The lowest energy per electron in the attractive Hubbard model on the stacked Lieb lattice

Spin-½ electrons move on an infinite three-dimensional lattice with sites A, B and C in each cell. Each cell's bonds, with the far end's cell offset in brackets, are of three types:
  α: A–B, A–C, B–A(1,0,0), C–A(0,1,0), with t = 1
  β (between layers): A–A(0,0,1), with t = 0.25
  γ (between layers): B–B(0,0,1), C–C(0,0,1), with t = 0.25
Coordination numbers are 6 for A, and 4 for B and C.

  H = −Σ_bonds t T_ij + Σ_sites U d_i,

with T_ij = Σ_σ (c†_iσ c_jσ + h.c.), n_i = n_i↑ + n_i↓ and d_i = n_i↑ n_i↓. Here U = −2. What is the least x = x_c for which H + xN ≥ 0 at every electron number N? Then −x_c is the infimum of the energy per electron.

Bounds are rounded outwards (lower ones down, upper ones up), and Lanczos's values of Δ up. Percentages come from the printed bounds.

A lower bound on x_c. A pair of energy Δ shows that x_c ≥ −Δ/2. At wave vector k the one-electron levels solve ε³ + (1.5 cos k₃)ε² − (3.625 + 2 cos k₁ + 2 cos k₂ − 0.375 cos 2k₃)ε − 1.90625 cos k₃ − 0.5 cos(k₁ + k₃) − 0.5 cos(k₁ − k₃) − 0.5 cos(k₂ + k₃) − 0.5 cos(k₂ − k₃) + 0.03125 cos 3k₃ = 0. Apply 2 c†_A↑ c†_A↓ + c†_B↑ c†_B↓ + c†_C↑ c†_C↓, summed over the cells R with phase exp(ik·R) at k = (0, 0, 0), to the empty lattice. Lanczos's recursion from this state has the diagonal elements −2, 0, 0, 0, 0 and squared couplings 12.5, 9.61, ≈9.4332, ≈13.729. Numbers marked ≈ are rounded from exact fractions, which the later steps use. Two vectors give Δ = −1 − √(1 + 12.5) ≤ −4.6742, and further ones −5.4233, −5.7203 and −5.9715.
A larger basis has every configuration, up to translation, that H reaches in a few steps from a pair within one site. With 133 of them, the lowest Δ is about −5.796 at k = (0, 0, 0), −5.626 at (0, 0, π/2), −5.412 at (0, 0, π), −5.039 at (2π/3, 2π/3, 2π/3), −4.985 at (π, π, 0), −4.805 at (π, π, π/2) and −4.568 at (π, π, π). At k = (0, 0, 0) the proved bounds are:
steps | configurations | x_c is at least
1 | 17 | 2.3371
2 | 55 | 2.7300
3 | 133 | 2.8977
4 | 275 | 3.0022
6 | 819 | 3.1376
One electron at k = (0, 0, 0) has energy at most −3.3284, so x_c ≥ 3.3284, which is better.

An upper bound. Spread the terms of one cell of H + xN over equivalent places in a cluster operator h, or in several (I, II, …). The whole is then a positive sum of symmetric copies of these, so if the empty state is lowest in each, it is an exact ground state. The table has the least x for which this was proved, with each type of term's total shared equally and with the shares optimized. In equal sharing, each of several clusters counts once for every symmetric copy that it has per cell. The equivalent sites are B ~ C. Sites are named by position, so B100 is site B of cell (1,0,0).
row | sites | bonds | equal weights | optimized | excess over 3.3284 | seconds
(a) | A000 B000; A000 A001; B000 B001 | 1α; 1β; 1γ | 5.425 | 3.845 | 16% | 0.1
(b) | A000 B000 A001; A000 B000 B001 | 1α 1β; 1α 1γ | 4.826 | 3.717 | 12% | 0.2
(c) | A000 B000 A001 B001 | 2α 1β 1γ | 3.669 | 3.669 | 10% | <0.1
(d) | A000 B000 C000 A001 B001 | 3α 1β 1γ | 3.855 | 3.607 | 8.4% | 0.2
(e) | A000 B000 A001 B001 B002 | 2α 1β 2γ | 4.254 | 3.637 | 9.3% | 0.2
(f) | A000 B000 C000 A001 B001 C001 | 4α 1β 2γ | 3.589 | 3.589 | 7.8% | 0.2
(g) | A000 B000 A001 B001 B002 A101 | 3α 1β 2γ | 4.499 | 3.554 | 6.8% | 0.6
(h) | B010 B011 C100 C101 A110 B110 A111 | 5α 1β 2γ | 3.664 | 3.553 | 6.7% | 1
(i) | A000 B000 A001 B001 B002 A100 A101 | 4α 2β 2γ | 4.130 | 3.524 | 5.9% | 0.8
(j) | B010 B011 C100 C101 A110 B110 A111 B111 | 6α 1β 3γ | 3.539 | 3.539 | 6.3% | 2
(k) | B000 A001 B001 A002 B002 B003 A101 A102 | 4α 2β 3γ | 4.656 | 3.514 | 5.6% | 3

Row (a), with sites numbered from 1 as listed, has bonds α 12 in I, β 12 in II and γ 12 in III. At x = 3.85, take
  h on I = −4 T_12 − 1.05 d_1 − 4 d_2 + 3.057 n_1 + 6.694 n_2.
  h on II = −0.25 T_12 − 0.95(d_1 + d_2)/2 + 0.793(n_1 + n_2)/2.
  h on III = −0.5 T_12 + 1.006(n_1 + n_2)/2.
With 1, 2, … electrons the lowest levels are all positive: about 0.48, 0.009, 8.09, 14.45 on I; 0.15, 0.002, 0.46, 0.64 on II; 0.003, 0.006, 1.01, 2.01 on III. So x_c ≤ 3.85. The table's 3.845 has a separate certificate, not shown, with less rounded coefficients.

Row (b) has bonds α 12, β 13 in I and α 12, γ 23 in II. At x = 3.72, take
  h on I = −2.501 T_12 − 0.25 T_13 − 1.648 d_1 + 0.158 d_3 − 2.127 d_2 + 2.487 n_1 + 0.07 n_3 + 3.969 n_2.
  h on II = −1.499 T_12 − 0.5 T_23 − 0.51 d_1 − 1.945 d_2 + 0.072 d_3 + 1.163 n_1 + 3.11 n_2 + 0.361 n_3.
The levels are all positive: about 0.001, 0.003, 0.22, 0.50, 5.54, 9.44 on I; 0.09, 0.003, 0.46, 0.93, 4.38, 6.89 on II. So x_c ≤ 3.72. The table's 3.717 has a separate certificate.

Row (d) has bonds α 12 13 45, β 14, γ 25. At x = 3.61, take
  h = −2.384 T_12 − 1.671 T_13 + 0.055 T_45 − 0.25 T_14 − 0.5 T_25 − 2.144 d_1 + 0.144 d_4 − 2.549 d_2 − 1.259 d_3 − 0.192 d_5 + 3.553 n_1 + 0.057 n_4 + 4.326 n_2 + 2.542 n_3 + 0.352 n_5.
The levels are all positive: about 0.002, 0.004, 0.09, 0.22, 0.66, 1.01, 3.73, 5.67, 11.20, 15.66. So x_c ≤ 3.61. The table's 3.607 has a separate certificate.

Row (g) has bonds α 12 34 46, β 13, γ 24 45. At x = 3.56, take
  h = 0.065 T_12 − 2.208 T_34 − 1.857 T_46 − 0.25 T_13 − 0.223 T_24 − 0.277 T_45 − 0.027 d_1 − 1.278 d_3 − 0.695 d_6 + 0.028 d_2 − 3.94 d_4 − 0.088 d_5 + 0.143 n_1 + 2.035 n_3 + 1.382 n_6 + 0.056 n_2 + 6.843 n_4 + 0.221 n_5.
The levels are all positive: about 0.01, 0.006, 0.02, 0.04, 0.23, 0.38, 0.70, 0.94, 2.32, 3.17, 10.44, 15.36. So x_c ≤ 3.56. The table's 3.554 has a separate certificate.

Row (k) is best, and equal weights reach only 3.539. Result: 3.3284 ≤ x_c ≤ 3.514. So no larger complex can lie more than 0.1856 per electron below the best of the trial states. The upper bound comes from row (k), by a separate certificate that is not shown.